Relaxation rate of a kinetically constrained three-state chain

In equilibrium the sites of an infinite chain independently hold 0, 1 or 2, with probabilities 1/6, 1/2 and 1/3. Site i is redrawn at rate 1 in the surroundings 0·1, 1·1, 2·0, 2·1 (the dot is site i), and is frozen otherwise. Bound the generator's gap Δ.

All bounds are rounded outwards (lower ones down, upper ones up). The percentage width comes from the printed bounds.

Minus the generator is H = Σhᵢ, where hᵢ = g(1 − average over site i), and the rate g depends on the context, which is written with a dot for that site. A site with 1 on its right is always mobile, so that string can spread to free any site, and only constants are invariant.

On 2 free sites (in parentheses) between fixed ones, the slowest blocks of H are
0(00,01,02,10,11,12,20,21,22)1 (and 1 more with this spectrum): [[5,−3,−2,0,0,0,0,0,0], [−1,8,−2,0,−3,0,0,−2,0], [−1,−3,4,0,0,0,0,0,0], [0,0,0,5,−3,−2,0,0,0], [0,−1,0,−1,6,−2,0,−2,0], [0,0,0,−1,−3,4,0,0,0], [0,0,0,0,0,0,5,−3,−2], [0,−1,0,0,−3,0,−1,7,−2], [0,0,0,0,0,0,−1,−3,4]]/6, characteristic polynomial x(x − 1)⁴(2x² − 4x + 1)², eigenvalues 0, (2 − √2)/2 (×2), 1 (×4), (2 + √2)/2 (×2)
2(00,01,10,11,20,21,22)0: [[5,0,−3,0,−2,0,0], [0,5,0,−3,0,−2,0], [−1,0,3,0,−2,0,0], [0,−1,0,3,0,−2,0], [−1,0,−3,0,9,−3,−2], [0,−1,0,−3,−1,7,−2], [0,0,0,0,−1,−3,4]]/6, characteristic polynomial x(x − 1)²(3x² − 6x + 1)(9x² − 18x + 7), eigenvalues 0, (3 − √6)/3, (3 − √2)/3, 1 (×2), (3 + √2)/3, …

Upper bounds. A test function Σₓe^(ikx)uₓ gives Δ ≤ f/S, its Dirichlet form over its variance, per site. Below, [w] is 1 where the string w occurs and 0 elsewhere. For u = [222] at k = 0, f sums probability × rate × |change|² over one direction of each move that contributes: 22(2→0)0 1/162 × 1/6 × 1; 22(2→0)1 1/54 × 1/6 × 1; 22(2→1)0 1/162 × 1/2 × 1; 22(2→1)1 1/54 × 1/2 × 1. S is the Fourier sum of the covariances at all distances. The best few distinct bounds from each length of string, with k the best multiple of π/2 or π/3 for each u:
u | mean | covariance at distance 0, 1, … | k | S | f | Δ ≤
[0] | 1/6 | 5/36 | 0 | 5/36 | 25/324 | 5/9
[02] | 1/18 | 17/324, −1/324 | π | 19/324 | 1/54 | 6/19
[12] | 1/6 | 5/36, −1/36 | π | 7/36 | 1/18 | 2/7
[122] | 1/18 | 17/324, −1/324, −1/324 | π/2 | 19/324 | 2/81 | 8/19
[222] | 1/27 | 26/729, 8/729, 2/729 | 0 | 46/729 | 4/243 | 6/23
Optimizing u on 1, 2, 3, 4, 5 sites (2, 6, 18, 54, 162 parameters, 0.1 s) gives Δ ≤ 5/9, 0.205, 0.133, 0.112, 0.102 at k = 0, π, π, π, π.

Lower bounds. Let εₘ be the least nonzero level of m consecutive terms with the worst fixed boundary. Terms more than 1 apart commute, so their products are ≥ 0, and ‖h‖ ≤ 1. Squaring the block and adding its translates, as Knabe did, then gives Δ ≥ (mεₘ − 1)/(m − 1), which no length below makes positive. More flexibly, a semidefinite program makes Σᵢⱼhᵢhⱼ/(m − |i − j|) − γΣhᵢ/m + Y⊗1 − 1⊗Y ≥ 0 on the block, where Y acts on the excited states of m − 1 terms, within each class of strings that they connect. Over all translates Y cancels and only distant products are missing, so H² ≥ γH and Δ ≥ γ.
m | largest matrix | εₘ ≥ | that boundary | unknowns in Y | γ | seconds
2 | 9 | 0.1835 | 2…0 | 12 | fails (≈ −0.35) | 0.02
3 | 27 | 0.0494 | 2…0 | 161 | fails (≈ −0.044) | 0.06
4 | 81 | 0.0386 | 2…0 | 1778 | 0.0224 | 2
5 | 243 | 0.0337 | 2…0 | – | not run | 0.1

What mattered at m = 4. Each version of that inequality is limited by a worst block state (uncertified), whose products at distance 0, 1, … add up to about the best γ, in units of its energy. With Y = 0 it has 6, 29, 44, 21% of its energy on successive terms, whereas Y forces equal shares.
version | % of its energy in the leading contexts | products by distance | γ
Y = 0 | 2·0: 79, 2·1: 15, 1·1: 4, 0·1: 2 | 1.000, −1.282, 0.001, ≈0 | none
no products beyond distance 1 | 0·1: 47, 1·1: 27, 2·1: 19, 2·0: 7 | 1.000, −1.128 | none
full | 2·0: 76, 2·1: 9, 1·1: 8, 0·1: 7 | 1.0000, −0.9877, 0.0093, 0.0009 | 0.0224

So 0.0224 ≤ Δ ≤ 0.102, a width of 78% of the upper bound.